Self-gravitating matter in 3D: 13 spin-polarized fermions

In the 3D continuum, with ħ = G = m = 1, 13 spin-polarized fermions have H = Σ pᵢ²/2 − Σ 1/rᵢⱼ, with 78 pairs. Bound the lowest energy E at zero total momentum.

Final and intermediate bounds are rounded outwards (lower ones down, upper ones up). Gaps come from the printed bounds.

1. Pairs. Since Σ pᵢ² = Σ (pᵢ − pⱼ)²/13, H is 2/13 of a sum over pairs of −∇² − 13/(2r), whose lowest even and odd levels are −169/16 and −169/64. Ignoring the Pauli principle, E ≥ −12·(169/16) = −126.75.
But all pairs are odd in space, and E ≥ −(2/13)(78·(169/64)) = −507/16 ≥ −31.69.

2. Each particle as a nucleus. Following Lévy-Leblond, H = Σᵢ Σⱼ (pⱼ²/24 − 1/(2rᵢⱼ)) over j ≠ i. For each i the other 12 are independent fermions with levels −3/(2n²), where n = 1, 2, 3, … has 1, 4, 9, … orbitals.
For 13 choices of i they fill the shells as 1, 4, 7, and Σ 1/n² = 1 + 4/4 + 7/9 = 25/9.
So E ≥ −(3/2)·(13·(25/9)) = −325/6 ≥ −54.17.

3. A determinant. Fill the unit oscillator's orbitals, labelled by Cartesian quanta: (0,0,0) (1,0,0) (0,1,0) (0,0,1) (2,0,0) (1,1,0) (1,0,1) (0,2,0) (0,1,1) (0,0,2) (3,0,0) (0,3,0) (0,0,3) for all spins parallel. The pair distribution follows from the form factors ⟨a|e^(ik·r)|b⟩, quoted without e^(−x/2), where x = k²/2. Each mode contributes the Laguerre polynomial Lₙ(y) on the diagonal, and the squared modulus (m!/n!)y^(n−m)[Lₘ^(n−m)(y)]² between m < n quanta, with y half the square of that component of k.
Averaged over directions, the square of the diagonal form factors' sum is 169 − 208x + 100.4x² − 849x³/35 + 111x⁴/35 − 17x⁵/77 + 241x⁶/36036.
Exchange removes the sum of all squared moduli, 13 + 6.8x² − 62x³/35 + 13x⁴/21 − 5x⁵/77 + 241x⁶/36036.
Halving the rest, Σ⟨e^(ik·rᵢⱼ)⟩ = (78 − 104x + 46.8x² − 787x³/70 + 134x⁴/105 − 6x⁵/77)e^(−x). By Fourier transformation, xʲe^(−x) adds to ⟨rˢ⟩ the Gaussian's value times (−s/2)(1 − s/2)…(j − 1 − s/2).
In Σ⟨1/rᵢⱼ⟩ the powers of x count as 1, 1/2, 3/4, 15/8, … times √(2/π), which gives (78 − 52 + 35.1 − 2361/112 + 67/8 − 405/176)·√(2/π) ≥ 36.777.
No particle can lose a quantum, so the centre of mass is in its ground state, and the relative motion has the oscillator energy 24 + 18 = 42, half of it kinetic.
The best dilation gives E ≤ −36.777²/84 ≤ −16.10. Jensen's inequality with Σ⟨rᵢⱼ²⟩ = 546 would have given only −78³/(546·84) ≤ −10.34.

Result: −31.69 ≤ E ≤ −16.10. Relative to the trial state's total binding, 16.10, the gaps are 687% (pairs), 96.8% (even and odd pairs) and 236% (Lévy-Leblond). As bosons in one Gaussian, the 13 would reach −(78·√(2/π))²/36 ≤ −107.58, so the Pauli principle costs at least 75.89.

Second case. With ħ = G = m = 1, 13 fermions (12 up, 1 down) have H = Σ pᵢ²/2 − Σ 1/rᵢⱼ, with 78 pairs.

1. Pairs. Since Σ pᵢ² = Σ (pᵢ − pⱼ)²/13, H is 2/13 of a sum over pairs of −∇² − 13/(2r), whose lowest even and odd levels are −169/16 and −169/64. Ignoring the Pauli principle, E ≥ −12·(169/16) = −126.75.
The swaps of internal states sum to at least the total content (column − row) of the Young diagram with rows 12, 1, which is 66 − 1 = 65. So on average at least 143/2 pairs are odd in space, and E ≥ −(2/13)((13/2)(169/16) + (143/2)(169/64)) = −2535/64 ≥ −39.61.

2. Each particle as a nucleus. Following Lévy-Leblond, H = Σᵢ Σⱼ (pⱼ²/24 − 1/(2rᵢⱼ)) over j ≠ i. For each i the other 12 are independent fermions with levels −3/(2n²), where n = 1, 2, 3, … has 1, 4, 9, … orbitals.
For twelve choices of i they fill the shells as 2, 4, 6, and Σ 1/n² = 2 + 4/4 + 6/9 = 11/3.
For one choice of i they fill the shells as 1, 4, 7, and Σ 1/n² = 1 + 4/4 + 7/9 = 25/9.
So E ≥ −(3/2)·(12·(11/3) + 25/9) = −421/6 ≥ −70.17.

3. A determinant. Fill the unit oscillator's orbitals, labelled by Cartesian quanta: (0,0,0) (1,0,0) (0,1,0) (0,0,1) (2,0,0) (1,1,0) (1,0,1) (0,2,0) (0,1,1) (0,0,2) (3,0,0) (0,3,0) for spin up; (0,0,0) for spin down.
Averaged over directions, the square of the diagonal form factors' sum is 169 − 182x + 78.4x² − 1819x³/105 + 535x⁴/252 − x⁵/7 + 118x⁶/27027.
Exchange removes the sum of all squared moduli, 12 + 6.2x² − 53x³/35 + 125x⁴/252 − 10x⁵/231 + 118x⁶/27027 (spin up) and 1 (spin down).
Halving the rest, Σ⟨e^(ik·rᵢⱼ)⟩ = (78 − 91x + 36.1x² − 166x³/21 + 205x⁴/252 − 23x⁵/462)e^(−x).
In Σ⟨1/rᵢⱼ⟩ the powers of x count as 1, 1/2, 3/4, 15/8, … times √(2/π), which gives (78 − 91/2 + 27.075 − 415/28 + 1025/192 − 1035/704)·√(2/π) ≥ 38.794.
No particle can lose a quantum, so the centre of mass is in its ground state, and the relative motion has the oscillator energy 21 + 18 = 39, half of it kinetic.
The best dilation gives E ≤ −38.794²/78 ≤ −19.29. Jensen's inequality with Σ⟨rᵢⱼ²⟩ = 507 would have given only −78³/(507·78) = −12.

Result: −39.61 ≤ E ≤ −19.29. Relative to the trial state's total binding, 19.29, the gaps are 557% (pairs), 105% (even and odd pairs) and 264% (Lévy-Leblond). As bosons in one Gaussian, the 13 would reach −(78·√(2/π))²/36 ≤ −107.58, so the Pauli principle costs at least 67.97.

Third case. With ħ = G = m = 1, 13 fermions (11 up, 2 down) have H = Σ pᵢ²/2 − Σ 1/rᵢⱼ, with 78 pairs.

1. Pairs. Since Σ pᵢ² = Σ (pᵢ − pⱼ)²/13, H is 2/13 of a sum over pairs of −∇² − 13/(2r), whose lowest even and odd levels are −169/16 and −169/64. Ignoring the Pauli principle, E ≥ −12·(169/16) = −126.75.
The swaps of internal states sum to at least the total content (column − row) of the Young diagram with rows 11, 2, which is 55 − 1 = 54. So on average at least 66 pairs are odd in space, and E ≥ −(2/13)(12·(169/16) + 66·(169/64)) = −741/16 ≥ −46.32.

2. Each particle as a nucleus. Following Lévy-Leblond, H = Σᵢ Σⱼ (pⱼ²/24 − 1/(2rᵢⱼ)) over j ≠ i. For each i the other 12 are independent fermions with levels −3/(2n²), where n = 1, 2, 3, … has 1, 4, 9, … orbitals.
For eleven choices of i they fill the shells as 2, 5, 5, and Σ 1/n² = 2 + 5/4 + 5/9 = 137/36.
For two choices of i they fill the shells as 2, 4, 6, and Σ 1/n² = 2 + 4/4 + 6/9 = 11/3.
So E ≥ −(3/2)·(11·(137/36) + 2·(11/3)) = −1771/24 ≥ −73.80.

3. A determinant. Fill the unit oscillator's orbitals, labelled by Cartesian quanta: (0,0,0) (1,0,0) (0,1,0) (0,0,1) (2,0,0) (1,1,0) (1,0,1) (0,2,0) (0,1,1) (0,0,2) (3,0,0) for spin up; (0,0,0) (1,0,0) for spin down.
Averaged over directions, the square of the diagonal form factors' sum is 169 − 494x/3 + 187x²/3 − 35x³/3 + 1121x⁴/945 − 16x⁵/231 + x⁶/468.
Exchange removes the sum of all squared moduli, 11 + 5.6x² − 44x³/35 + 47x⁴/126 − 5x⁵/231 + x⁶/468 (spin up) and 2 + x²/5 (spin down).
Halving the rest, Σ⟨e^(ik·rᵢⱼ)⟩ = (78 − 247x/3 + 424x²/15 − 1093x³/210 + 1537x⁴/3780 − x⁵/42)e^(−x).
In Σ⟨1/rᵢⱼ⟩ the powers of x count as 1, 1/2, 3/4, 15/8, … times √(2/π), which gives (78 − 247/6 + 21.2 − 1093/112 + 1537/576 − 45/64)·√(2/π) ≥ 40.085.
No particle can lose a quantum, so the centre of mass is in its ground state, and the relative motion has the oscillator energy 19 + 18 = 37, half of it kinetic.
The best dilation gives E ≤ −40.085²/74 ≤ −21.71. Jensen's inequality with Σ⟨rᵢⱼ²⟩ = 481 would have given only −78³/(481·74) ≤ −13.33.

Result: −46.32 ≤ E ≤ −21.71. Relative to the trial state's total binding, 21.71, the gaps are 484% (pairs), 113% (even and odd pairs) and 240% (Lévy-Leblond). As bosons in one Gaussian, the 13 would reach −(78·√(2/π))²/36 ≤ −107.58, so the Pauli principle costs at least 61.26.